Barta bounds for the 4dσ level of BHe⁶⁺ at R = 4

An electron in ℝ³ has H = −½Δ − 5/r_A − 2/r_B in atomic units, with A and B fixed 4 apart. With ξ = (r_A+r_B)/4 and η = (r_B−r_A)/4, 4dσ is f(ξ)g(η), where f has one node and g has 2 nodes. We enclose its energy E without any integral.

Bounds are rounded outwards (lower ones down, upper ones up). Gaps come from the printed bounds.

For E = −(1/8)p², 2r_Ar_B(H−E) acts on fg as the sum of
X = −(ξ²−1)∂² − 2ξ∂ + p²(ξ²−1) − 28ξ and Y = −(1−η²)∂² + 2η∂ + p²(1−η²) − 12η.
X's second eigenvalue α and Y's third β grow with p and cancel at 4dσ, so α + β ≥ 0 at some p proves E ≥ −(1/8)p². Barta's inequality, applied between the nodes, keeps them within the ranges of Xf/f and Yg/g for trial functions with the right numbers of nodes. These ratios have poles unless Xf and Yg vanish at the nodes.

From below, take p = 3.45, t = (ξ−1)/(ξ+1) in [0,1), and f = (ξ+1)^(3.058) e^(−3.45ξ)h(t). Then Xf/f has the term (6.9×4.058 − 28)ξ ≥ 0.0002, and the rest is −24.1582 − 9.3514t − [t(1−t)²h″ + (1 − 9.684t − 5.116t²)h′]/h. Put h = (t−0.1027)exp(∫v dt) with v ≈ 0.2933, which makes Xf vanish at 0.1027. That makes the rest
−14.7144 − 0.3680t + 1.0860t² − 0.0860t³,
whose turning and end values are −14.7144 at t = 0, −14.7460 at 0.17 and −14.0824 at 1. Adding the ξ term's 0.0002, α ≥ −14.746.
Put g = (η−0.336)(η−0.893)exp(∫v dη) with v = ℓ + (η−0.336)(η−0.893)(−0.587), where ℓ ≈ 1.9091 + 0.7888η has the least degree that makes Yg vanish at 0.336 and 0.893. Then Yg/g = 11.9025 − 12η − 11.9025η² − (1−η²)(4.5133 + 4.0601η + 0.2462η² − 1.7730η³ + 0.3446η⁴) + 2η(1.7329 + 1.5102η − 0.587η²) − (−7.5307 − 11.9231η − 4.5979η² + 2.348η³), the last bracket coming from differentiating the factor (η−0.336)(η−0.893). That is
14.9199 − 0.6712η − 0.0172η² + 2.3111η³ − 0.0984η⁴ − 1.7730η⁵ + 0.3446η⁶,
whose turning and end values are 15.2820 at η = −1, 14.8886 at −0.77, 15.0627 at −0.33, 14.7717 at 0.34, 15.0585 at 0.90 and 15.0159 at 1. So β ≥ 14.771, α + β ≥ 0.025, and E ≥ −(1/8)(3.45)² ≥ −1.488. Here and below, coefficients are shown rounded, but each step and value uses the exact ones.

From above, take p = 3.4, and f = (ξ+1)^(3.117) e^(−3.4ξ)h(t). Then Xf/f has the term (6.8×4.117 − 28)ξ ≤ −0.0044, and the rest is −24.3126 − 9.7157t − [t(1−t)²h″ + (1 − 9.366t − 5.234t²)h′]/h. Put h = (t−0.1055)exp(∫v dt) with v ≈ 0.2747, which makes Xf vanish at 0.1055. That makes the rest
−15.1086 − 0.9441t + 1.0391t² − 0.0754t³,
whose turning and end values are −15.1086 at t = 0, −15.3307 at 0.48 and −15.0890 at 1. Adding the ξ term's −0.0044, α ≤ −15.093.
Put g = (η−0.336)(η−0.893)exp(∫v dη) with v = ℓ + (η−0.336)(η−0.893)(−0.532), where ℓ ≈ 1.9091 + 0.7888η has the least degree that makes Yg vanish at 0.336 and 0.893. Then Yg/g = 11.56 − 12η − 11.56η² − (1−η²)(4.5031 + 3.9835η + 0.2197η² − 1.5349η³ + 0.2830η⁴) + 2η(1.7494 + 1.4426η − 0.532η²) − (−7.6659 − 11.7031η − 4.4627η² + 2.128η³)
= 14.7227 − 0.7815η + 0.0714η² + 2.3264η³ − 0.0634η⁴ − 1.5349η⁵ + 0.2830η⁶,
whose turning and end values are 15.0038 at η = −1, 14.7537 at −0.80, 14.9141 at −0.38, 14.5492 at 0.35 and 15.0237 at 1. So β ≤ 15.024, α + β ≤ −0.069, and E ≤ −(1/8)(3.4)² ≤ −1.445.

At p = 3.45, α's floor −14.746 becomes −23.58 with the node 0.1027 at 0.0927 and −16.17 with the node 0.1027 at 0.1127. At p = 3.45, β's floor 14.771 becomes 12.76 with the node 0.336 at 0.286, 12.78 with the node 0.336 at 0.386, 4.63 with the node 0.893 at 0.843, −22.70 with the node 0.893 at 0.943 and 12.31 without the coefficient −0.587. Without (ξ+1)^(3.058), Xf/f would fall like −21.1ξ and give no bound.

Tuning p, the nodes and the polynomials in the two exponents, of the listed degrees in t and η, gives these bounds on E. It starts from a fit to the finite-difference results below. The slack is how far the floors lie under α and β at the true p.
degrees | lower | upper | gap/(−E) | slack under α, β | time
1, 2 | −1.537 | −1.438 | 6.7% | 0.02, 1 | 0.1 s
1, 3 | −1.480 | −1.455 | 1.7% | 0.02, 0.1 | 0.1 s
2, 4 | −1.477 | −1.465 | 0.82% | 0.003, 0.09 | 0.1 s
2, 5 | −1.4714 | −1.4698 | 0.11% | 0.003, 0.01 | 0.1 s
3, 6 | −1.47105 | −1.47007 | 0.067% | 2×10⁻⁵, 0.009 | 0.1 s
4, 8 | −1.470518 | −1.470470 | 0.0033% | 3×10⁻⁶, 0.0003 | 0.1 s
5, 10 | −1.4705013 | −1.4704951 | 0.00042% | <10⁻⁶, 6×10⁻⁵ | 0.2 s

Finite differences, uncertified, give E ≈ −1.47050 and α = −β ≈ −14.93, with f vanishing at t ≈ 0.104 and g vanishing at η ≈ 0.337 and 0.893.